How much frustration a ferromagnet on a modulated face-centred cubic lattice survives, J = (−1, −1, J₃, −0.5)

Spins 1/2 sit on an infinite face-centred cubic lattice with a periodic pattern of couplings. Its 3D cell has two sites (A1, A2), and A2(−1,1,0) is A2 shifted by (−1,1,0) cells. Each cell's twelve bonds form four symmetry classes:
class 1, J₁ = −1: A1–A2, A1–A2(−1,1,0), A1–A2(−1,0,−1), A1–A2(0,1,−1) (making separate nets)
class 2, J₂ = −1: A1–A1(0,0,1), A2–A2(0,0,1) (making chains)
class 3, J₃ > 0: A1–A2(−1,0,0), A1–A2(0,1,0), A1–A2(0,0,−1), A1–A2(−1,1,−1) (making separate nets)
class 4, J₄ = −0.5: A1–A1(1,0,0), A2–A2(1,0,0) (making chains)
H = Σ J Sᵢ·Sⱼ counts each bond once, with ħ = 1. Bound J₃*, the largest J₃ at which the fully polarized state is a ground state.

Bounds, including the single magnon's threshold, are rounded outwards (lower ones down, upper ones up). Gaps and percentages come from the printed bounds, but the figure after “at least” is the exact difference, rounded down.

Let p₁, p₂, p₃, p₄ average the singlet projector Π = 1/4 − S·S by class. A cell's energy exceeds the polarized state's by 4p₁ + 2p₂ − 4J₃p₃ + p₄. Three spins obey aΠ₁₂ + bΠ₂₃ ≥ Π₁₃/(1/a + 1/b) for a, b > 0, like conductances in series. The path A1–A2(−1,0,−1)–A2(−1,0,0) spans a class-3 bond. Sharing each ferromagnetic coupling among that path's symmetry copies gives 1 to its one class-1 bond and 1/2 to its one class-2 bond. So J₃* ≥ 1/(1 + 2) = 1/3.

To test a magnon, tilt the spins by small angles proportional to u = 1, 1 on A1, A2, changing sign with each step along the first, second or third axis. A bond's Π is then proportional to (Δu)², and by class Σ(Δu)² is 0, 2 × 2² = 8, 4 × 2² = 16 and 2 × 2² = 8. So J₃* ≤ (8 + 0.5 × 8)/16 = 3/4 = 0.75.

Each of these optimized states lies below the polarized one for J₃ over its entry, by interval arithmetic.
state | J₃* ≤
one magnon, with Bloch phases (180°, 180°, 121°) per cell | 0.742
four unentangled spins, repeated by (1,1,0) (1,0,1) (1,0,−1), with p₃ = 0.50 | 0.751
one 8-site cluster, repeated by (1,1,0) (1,−1,0) (0,0,2), with p₃ = 0.52 | 0.703
one 8-site cluster joined by two 4-site gates, repeated by (1,1,0) (1,−1,0) (0,0,2), with p₃ = 0.55 | 0.682
A search for compact bound states of two, three or four magnons found none that beats one magnon.

Spread the coefficients of 4p₁ + 2p₂ − 4J₃p₃ + p₄ over a cluster to make an operator W, perhaps with added terms whose weights cancel over equivalent places. If W ≥ 0, then summing its symmetry copies shows that no state lies below the polarized one, so J₃* ≥ J₃. Here are six of 50 clusters tried with tuned weights, each the best trade-off of bound and simplicity in its size range, except III, picked as a weaker contrast:
I, A1 with five of its twelve neighbours: A1, A1(−1,0,0), A2(−1,0,−1), A2(−1,0,0), A1(0,0,−1), A2(−1,1,−1)
II, A1 with seven of its twelve neighbours: A1, A1(−1,0,0), A2(−1,0,−1), A2(−1,0,0), A1(0,0,−1), A2(−1,1,−1), A2(−1,1,0), A2(0,0,−1)
III, a class-2 bond with eight of its 18 neighbours: A1, A1(0,0,1), A2, A2(−1,0,0), A2(0,1,0), A2(−1,1,0), A1(1,0,0), A1(−1,0,0), A1(1,0,1), A1(−1,0,1)
IV, A1 with ten of its twelve neighbours: A1, A1(−1,0,0), A2(−1,0,−1), A2(−1,0,0), A1(0,0,−1), A2(−1,1,−1), A2(−1,1,0), A1(0,0,1), A2(0,0,−1), A2, A1(1,0,0)
V, A1 with its twelve neighbours: A1, A1(0,0,1), A1(0,0,−1), A1(1,0,0), A1(−1,0,0), A2(−1,0,0), A2(0,1,0), A2(0,0,−1), A2(−1,1,−1), A2, A2(−1,1,0), A2(−1,0,−1), A2(0,1,−1)
VI, A1 with its twelve neighbours and two further sites: A1, A1(0,0,1), A1(0,0,−1), A1(1,0,0), A1(−1,0,0), A2(−1,0,0), A2(0,1,0), A2(0,0,−1), A2(−1,1,−1), A1(0,1,0), A1(0,−1,0), A2, A2(−1,1,0), A2(−1,0,−1), A2(0,1,−1)
The table has the best J₃ at which a search by Newton's method certified each, to 0.001, with the number of free weights in brackets.
cluster | sites | equal weights | tuned weights | added pair terms | added four-site terms | gap relative to 0.682 | seconds
I | 6 | 0.443 | 0.522 (7) | none free | 0.522 (9) | 23% | 0.3
II | 8 | 0.488 | 0.546 (13) | 0.546 (16) | 0.561 (64) | 18% | 1
III | 10 | 0.489 | 0.536 (4) | none free | 0.537 (14) | 21% | 2
IV | 11 | 0.466 | 0.569 (23) | 0.571 (40) | not run | 16% | 9
V | 13 | 0.538 | 0.589 (6) | 0.592 (10) | not run | 13% | 7
VI | 15 | 0.527 | 0.594 (8) | 0.597 (15) | not run | 12% | 33

At J₃ = 0.59, number the sites of VI from 1 to 15 and share out these weights evenly:
Π, class 1, total 4: 2.8 over 1–12, 1–13, 1–14, 1–15; 0.7 over 2–6, 2–7, 3–8, 3–9; 0.3 over 4–7, 4–8, 5–6, 5–9; 0.2 over 6–11, 7–10, 8–11, 9–10
Π, class 2, total 2: 1.1 over 1–2, 1–3; 0.9 over 6–14, 7–15, 8–12, 9–13
Π, class 3, total −2.36: −1.3 over 1–6, 1–7, 1–8, 1–9; −0.56 over 2–12, 2–13, 3–14, 3–15; −0.4 over 4–12, 4–15, 5–13, 5–14; −0.1 over 10–13, 10–15, 11–12, 11–14
Π, class 4, total 1: 0.4 over 1–4, 1–5; 0.6 over 6–12, 7–13, 8–14, 9–15
Interval Cholesky factorization proves W ≥ 0.0059 outside the polarized multiplet, where it vanishes, so J₃* ≥ 0.59. The table's 0.594 comes from a separate certificate at that J₃, with the weights tuned to seven decimals.

The best lower bound is the table's entry for VI with added pair terms, whose certificate isn't printed. So 0.597 ≤ J₃* ≤ 0.682. Cluster VI closes 76% of the distance from 1/3 to 0.682. The softest single magnon found would put the threshold at 0.742, which the state of one 8-site cluster joined by two 4-site gates proves too high by at least 0.059.